A three-state model of the quadrupole moment Θ_xx of thioformaldehyde, bounded by hand

Thioformaldehyde, H₂CS, is planar (yz), with C–S in that order along the twofold axis z. It has C–H = 1.10 Å, C–S = 1.61 Å and ∠HCS = 123°. Take the Coulomb Hamiltonian Ĥ of 8 electrons (16 more are frozen) in 8 orbitals: 2b₂² 7a₁² 2b₁² 3b₂² of Hartree–Fock (RHF) in cc-pVDZ, and the 4 virtual combinations closest to the STO-3G space. A is the quadrupole moment Θ_xx, ½Σq(3x² − r²) over all charges q, about the centre of nuclear charge (in ea₀²).

Keep only the RHF determinant Φ and the normalized parts 2b₁² → 3b₁² of ĤΦ and 2b₂ → 4b₂ of AΦ. In that order, rounding defines a finite model. With rows separated by semicolons, the energy above Φ's, in 0.01 Eh, is
H = [0, 12, 0; 12, 59, 0; 0, 0, 96],
and A = −0.898 + 0.1B, with
B = [0, 0, 32; 0, 33, 0; 32, 0, 8].
Enclose ⟨B⟩ in the lowest eigenvector ψ of H, whose eigenvalue is E₀. Bounds are rounded outwards.

The bounds on s² and 2sΔ, and the second proof's energy U, are rounded up before they are used. Widths and the percentage come from the printed numbers.

Without its first row and column, H has Gershgorin discs that start at 59 and 96. By interlacing, its second eigenvalue is at least β = 59. The discs of B give −32 ≤ B ≤ 40. A trial vector with mean energy U and variance σ² is within an angle of ψ whose sine s obeys s² ≤ σ²/(σ² + (β − U)²). If B has mean b and variance Δ² in it, splitting ψ along and across it gives b − 2sΔ − s²(b + 32) ≤ ⟨B⟩ ≤ b + 2sΔ + s²(40 − b).

Φ itself has U = b = 0, σ² = 12² = 144 and Δ² = 32² = 1024. So s² ≤ 144/(144 + 59²) ≈ 0.0398, 2sΔ ≤ 12.8, and ⟨B⟩ lies in [−15, 15].

First-order perturbation theory gives (1, −12/59, 0/96), and 20 times that rounds to v = (20, −4, 0). Then v·v = 416, Hv = (−48, 4, 0) and Bv = (0, −132, 640), so U = −976/416 ≈ −2.3461538, σ² = 2320/416 − U² ≈ 0.072485, b = 528/416 ≈ 1.269 and Δ² = 427024/416 − b² ≈ 1025. So s² ≤ 0.072485/(0.072485 + 61.346²) ≈ 1.93×10⁻⁵, 2sΔ ≤ 0.282, and ⟨B⟩ lies in [0.98, 1.56].

Correcting each entry but the first by its residual over H_ii − U gives (20, −4 + 5.4/61.3, 0/98.3), and 25 times that rounds to v = (500, −98, 0). Then v·v = 259604, Hv = (−1176, 218, 0) and Bv = (0, −3234, 16000), so U = −609364/259604 ≈ −2.347282785, σ² = 1430500/259604 − U² ≈ 0.00057924, b = 316932/259604 ≈ 1.221 and Δ² = 266458756/259604 − b² ≈ 1025. So s² ≤ 0.00057924/(0.00057924 + 61.347²) ≈ 1.54×10⁻⁷, 2sΔ ≤ 0.0252, and ⟨B⟩ lies in [1.195, 1.247].

A second proof needs no gap. If H + λB − L is positive, its mean in ψ gives λ⟨B⟩ ≥ L − E₀ ≥ L − U, with U = −2.34728 from the last v. Each L is just under the lowest eigenvalue of H + λB, found numerically, at the best of 12 round λ of each sign. For λ = 0.001 and L = −2.34609 that matrix is [2.34609, 12, 0.032; 12, 61.37909, 0; 0.032, 0, 98.35409]. Eliminating from the last row up, exactly but shown rounded, leaves [2.34608, 12; 12, 61.37909], and finally 2.34608 − 12²/61.37909 ≈ 4×10⁻⁶. All pivots are positive, so ⟨B⟩ ≥ (−2.34609 + 2.34728)/0.001 = 1.19.

For λ = −0.002 and L = −2.34977 that matrix is [2.34977, 12, −0.064; 12, 61.28377, 0; −0.064, 0, 98.33377]. Eliminating from the last row up, exactly but shown rounded, leaves [2.349728, 12; 12, 61.28377], and finally 2.349728 − 12²/61.28377 ≈ 3×10⁻⁶. All pivots are positive, so ⟨B⟩ ≤ (−2.34977 + 2.34728)/(−0.002) = 1.245.

The two intervals are about equally wide. Together they put ⟨B⟩ in [1.195, 1.245], and this model's ⟨A⟩ in [−0.7785, −0.7735] ea₀². Diagonalization (uncertified) gives E₀ = −2.34729, a second eigenvalue of 61.3 against β = 59, and ⟨B⟩ = 1.216, of whose size the width is 4.1%. With all ¹A₁ states of these orbitals, ⟨A⟩ would be −0.65; the bounds cover neither the truncation nor the rounding.